Three-index conditions on a few orbitals: GeH at 1.9 Å, (5e, 5o)

The bond is stretched from 1.60 to 1.9 Å. H is the Coulomb Hamiltonian of 5 electrons in the 5 natural orbitals of a ²B₁ CASSCF/cc-pVDZ solution, with 14 inner orbitals (7 a₁, 1 a₂, 3 b₁, 3 b₂) kept full. This finite model is defined by its integrals in double precision, and its lower bounds say nothing about the continuum.

Orbitals (C2v labels; main atomic weights):
1 (a₁): σ; Ge 4s 75%, H 1s 21%
2 (a₁): σ; Ge 4p 45%, H 1s 34%
3 (b₁): Ge 4pπ
4 (a₁): σ*; Ge 4p 51%, H 1s 44%
5 (b₂): Ge 4pπ

The determinant Φ with occupations |22100⟩ and unpaired spins up lies at −2075.8409 hartree. E is H's lowest doublet eigenvalue, in millihartree (mEh) from there, and −E will be called the correlation energy. On which orbitals must T1 and T2′ be imposed to mend the DQG lower bound?

Energy bounds are rounded outwards (lower ones down, upper ones up). The gaps and percentages that follow come from the printed numbers.

⟨H⟩ is linear in the one- and two-electron density matrices (the moments), so its minimum under conditions that every state obeys is a lower bound, here certified in interval arithmetic. The minimizing moments are called the optimum. With annihilators a, occupations n = a†a and their total N, ⟨B†B⟩ ≥ 0 for any linear combination B of monomials aa (D), a†a† (Q) or a†a (G). For aaa (T1) or a†aa (T2), the three-electron terms cancel in ⟨B†B + BB†⟩ ≥ 0. T2′ is ⟨B†B + CC†⟩ ≥ 0, where C is of type a†aa and B adds single annihilators to it. With S_z = S = 1/2, the sum rules are ⟨X(N↑ − 3)⟩ = ⟨X(N↓ − 2)⟩ = ⟨XS₊⟩ = 0 for X = 1 or a†a.

Full CI (18 ²B₁ functions) gives a state Ψ with the leading weights |22100⟩ 0.946, |20120⟩ 0.019, |11102⟩ 0.010, |20102⟩ 0.0072, |11120⟩ 0.0061, |02102⟩ 0.0046 and occupations 1.966, 1.929, 1.000, 0.059, 0.046. Ψ proves E ≤ −39.1399 and is numerically exact, so a lower bound's gap to that is its own slack. DQG gives E ≥ −40.351 in 0.09 s, a gap of 1.2111 mEh, or 3.1% of the correlation energy.

Restricted to k orbitals, T1 and T2′ are matrices with one row for each operator, or C(2k,3) + 2k C(2k,2) + 2k rows. The DQG optimum, with (uncertified) occupations 1.963, 1.925, 1.000, 0.061, 0.051, violates them by over 10⁻⁵ on 7 of the 10 pairs, 10 of the 10 triples and 5 of the 5 quadruples of orbitals. An eigenvalue is the least value of a condition's mean square over B with coefficients of norm 1. Each line below adds the conditions on one of the most violated sets to DQG, or on all sets of a size at once, as separate matrices.
orbitals | rows | lowest eigenvalue | E ≥ | DQG gap closed
{1,4} | 32 | −0.0014 | −40.316 | 2.9%
{3,4} | 32 | −0.00051 | −40.318 | 2.7%
{1,2,4} | 116 | −0.0031 | −39.543 | 67%
{1,2,5} | 116 | −0.0022 | −40.165 | 15%
{1,3,4} | 116 | −0.0021 | −40.145 | 17%
{1,2,4,5} | 288 | −0.0052 | −39.1951 | 95%
{1,2,3,4} | 288 | −0.0041 | −39.2194 | 93%
{1,3,4,5} | 288 | −0.0027 | −40.059 | 24%
{2,3,4,5} | 288 | −0.0025 | −40.196 | 13%
all pairs | 320 | – | −40.297 | 4.5%
all triples | 1160 | – | −39.397 | 79%
all quadruples | 1440 | – | −39.1474 | 99.4%

Now grow the best of those quadruples, 1, 2 [σ], 4 [σ*] and 5 [Ge 4pπ], by adding each time the orbital that exposes the lowest eigenvalue. The DQG optimum violates T1 on the set. Take B₁ = a₅↑a₂↓a₁↓ and B₂ = a₅↓a₄↑a₁↓ (braces are anticommutators).
rounded mean of | Ψ | DQG
{B₁†, B₁} = n₁↓n₂↓n₅↑ + (1−n₁↓)(1−n₂↓)(1−n₅↑) = 1 − n₁↓ − n₂↓ − n₅↑ + n₁↓n₂↓ + n₁↓n₅↑ + n₂↓n₅↑ | 0.0000 | −0.0002
{B₂†, B₂} = n₁↓n₄↑n₅↓ + (1−n₁↓)(1−n₄↑)(1−n₅↓) | 0.0003 | −0.0002
{B₁†, B₂} = [n₁↓ + (1−n₁↓)]a†₂↓a†₅↑a₅↓a₄↑ = a†₂↓a†₅↑a₅↓a₄↑ | 0.0000 | −0.0016
The last column's −0.0002 for B₁ is already impossible, and the cross term makes it worse. For B = B₁ + B₂, ⟨B†B + BB†⟩ = −0.0002 − 0.0002 − 2×0.0016 = −0.0036, against 0.0003 in Ψ.
The DQG optimum violates T2′ on the set. Take B₁ = a†₂↑a₅↑a₄↓, B₂ = a†₄↑a₅↑a₂↓ and B₃ = a†₄↑a₅↑a₁↓.
rounded mean of | Ψ | DQG
{B₁†, B₁} = (1−n₂↑)n₄↓n₅↑ + n₂↑(1−n₄↓)(1−n₅↑) = n₂↑ − n₂↑n₄↓ − n₂↑n₅↑ + n₄↓n₅↑ | 0.9493 | 0.9527
{B₂†, B₂} = n₂↓(1−n₄↑)n₅↑ + (1−n₂↓)n₄↑(1−n₅↑) | 0.0329 | 0.0275
{B₃†, B₃} = n₁↓(1−n₄↑)n₅↑ + (1−n₁↓)n₄↑(1−n₅↑) | 0.0190 | 0.0176
{B₁†, B₂} = −[n₅↑ + (1−n₅↑)]a†₄↑a†₄↓a₂↓a₂↑ = −a†₄↑a†₄↓a₂↓a₂↑ | 0.1359 | 0.1379
{B₁†, B₃} = [n₅↑ + (1−n₅↑)]a†₄↑a†₄↓a₂↑a₁↓ = a†₄↑a†₄↓a₂↑a₁↓ | 0.0556 | 0.0479
{B₂†, B₃} = [(1−n₄↑)n₅↑ − n₄↑(1−n₅↑)]a†₂↓a₁↓ = −(n₄↑ − n₅↑)a†₂↓a₁↓ | 0.0224 | 0.0196
For B = B₁ − 8B₂ + 6B₃, the last column gives ⟨B†B + BB†⟩ = 0.9527 + 64×0.0275 + 36×0.0176 − 16×0.1379 + 12×0.0479 − 96×0.0196 = −0.1669, against 0.0813 in Ψ. With 288 rows on {1,2,4,5} (0.3 s), E ≥ −39.1951: 95% of the DQG gap is closed.

Orbital 3 [Ge 4pπ] comes last. The previous optimum violates T1 on the enlarged set. Take B₁ = a₅↑a₄↑a₃↓, B₂ = a₅↑a₃↑a₁↓ and B₃ = a₅↑a₃↑a₂↓.
rounded mean of | Ψ | optimum
{B₁†, B₁} = n₃↓n₄↑n₅↑ + (1−n₃↓)(1−n₄↑)(1−n₅↑) = 1 − n₃↓ − n₄↑ − n₅↑ + n₃↓n₄↑ + n₃↓n₅↑ + n₄↑n₅↑ | 0.946976 | 0.946976
{B₂†, B₂} = n₁↓n₃↑n₅↑ + (1−n₁↓)(1−n₃↑)(1−n₅↑) | 0.013413 | 0.012844
{B₃†, B₃} = n₂↓n₃↑n₅↑ + (1−n₂↓)(1−n₃↑)(1−n₅↑) | 0.010855 | 0.011057
{B₁†, B₂} = [n₅↑ + (1−n₅↑)]a†₃↓a†₄↑a₃↑a₁↓ = a†₃↓a†₄↑a₃↑a₁↓ | 0.036540 | 0.037890
{B₁†, B₃} = [n₅↑ + (1−n₅↑)]a†₃↓a†₄↑a₃↑a₂↓ = a†₃↓a†₄↑a₃↑a₂↓ | 0.024556 | 0.023183
{B₂†, B₃} = [n₃↑n₅↑ − (1−n₃↑)(1−n₅↑)]a†₁↓a₂↓ = −(1 − n₃↑ − n₅↑)a†₁↓a₂↓ | 0.011980 | 0.011885
For B = B₁ − 47B₂ + 49B₃, the last column gives ⟨B†B + BB†⟩ = 0.946976 + 2209×0.012844 + 2401×0.011057 − 94×0.037890 + 98×0.023183 − 4606×0.011885 = −0.164807, against 0.430996 in Ψ.
The previous optimum violates T2′ on the enlarged set. Take B₁ = a†₃↑a₄↓a₃↓, B₂ = a†₄↑a₂↓a₁↓ and B₃ = a†₄↑a₄↓a₁↓, with {B₁†, B₂} = 0.
rounded mean of | Ψ | optimum
{B₁†, B₁} = (1−n₃↑)n₃↓n₄↓ + n₃↑(1−n₃↓)(1−n₄↓) = n₃↑ − n₃↑n₃↓ − n₃↑n₄↓ + n₃↓n₄↓ | 0.96926 | 0.96887
{B₂†, B₂} = n₁↓n₂↓(1−n₄↑) + (1−n₁↓)(1−n₂↓)n₄↑ | 0.94702 | 0.94695
{B₃†, B₃} = n₁↓(1−n₄↑)n₄↓ + (1−n₁↓)n₄↑(1−n₄↓) | 0.00157 | 0.00152
{B₁†, B₃} = −[n₄↓ + (1−n₄↓)]a†₃↓a†₄↑a₃↑a₁↓ = −a†₃↓a†₄↑a₃↑a₁↓ | −0.03654 | −0.03789
{B₂†, B₃} = [n₁↓(1−n₄↑) − (1−n₁↓)n₄↑]a†₂↓a₄↓ = (n₁↓ − n₄↑)a†₂↓a₄↓ | 0.01152 | 0.01079
For B = 3B₁ − B₂ + 69B₃, the last column gives ⟨B†B + BB†⟩ = 9×0.96887 + 0.94695 + 4761×0.00152 − 414×0.03789 − 138×0.01079 = −0.27198, against 0.42781 in Ψ. With 580 rows on {1,2,3,4,5} (0.6 s), E ≥ −39.1403: 99.97% of the DQG gap is closed, and 0.0004 mEh (0.0010% of the correlation energy) is left.

Leaving one orbital out loses part of the full gain, from DQG to T1 and T2′ on all orbitals:
orbital | occupation in Ψ | E ≥ | share of the full gain lost
1 [σ] | 1.966 | −40.196 | 87%
2 [σ] | 1.929 | −40.059 | 76%
3 [Ge 4pπ] | 1.000 | −39.1951 | 4.5%
4 [σ*] | 0.059 | −40.089 | 78%
5 [Ge 4pπ] | 0.046 | −39.2194 | 6.5%

So 4 of the 5 orbitals, with 50% of the rows, bring 95% of what all 5 gain.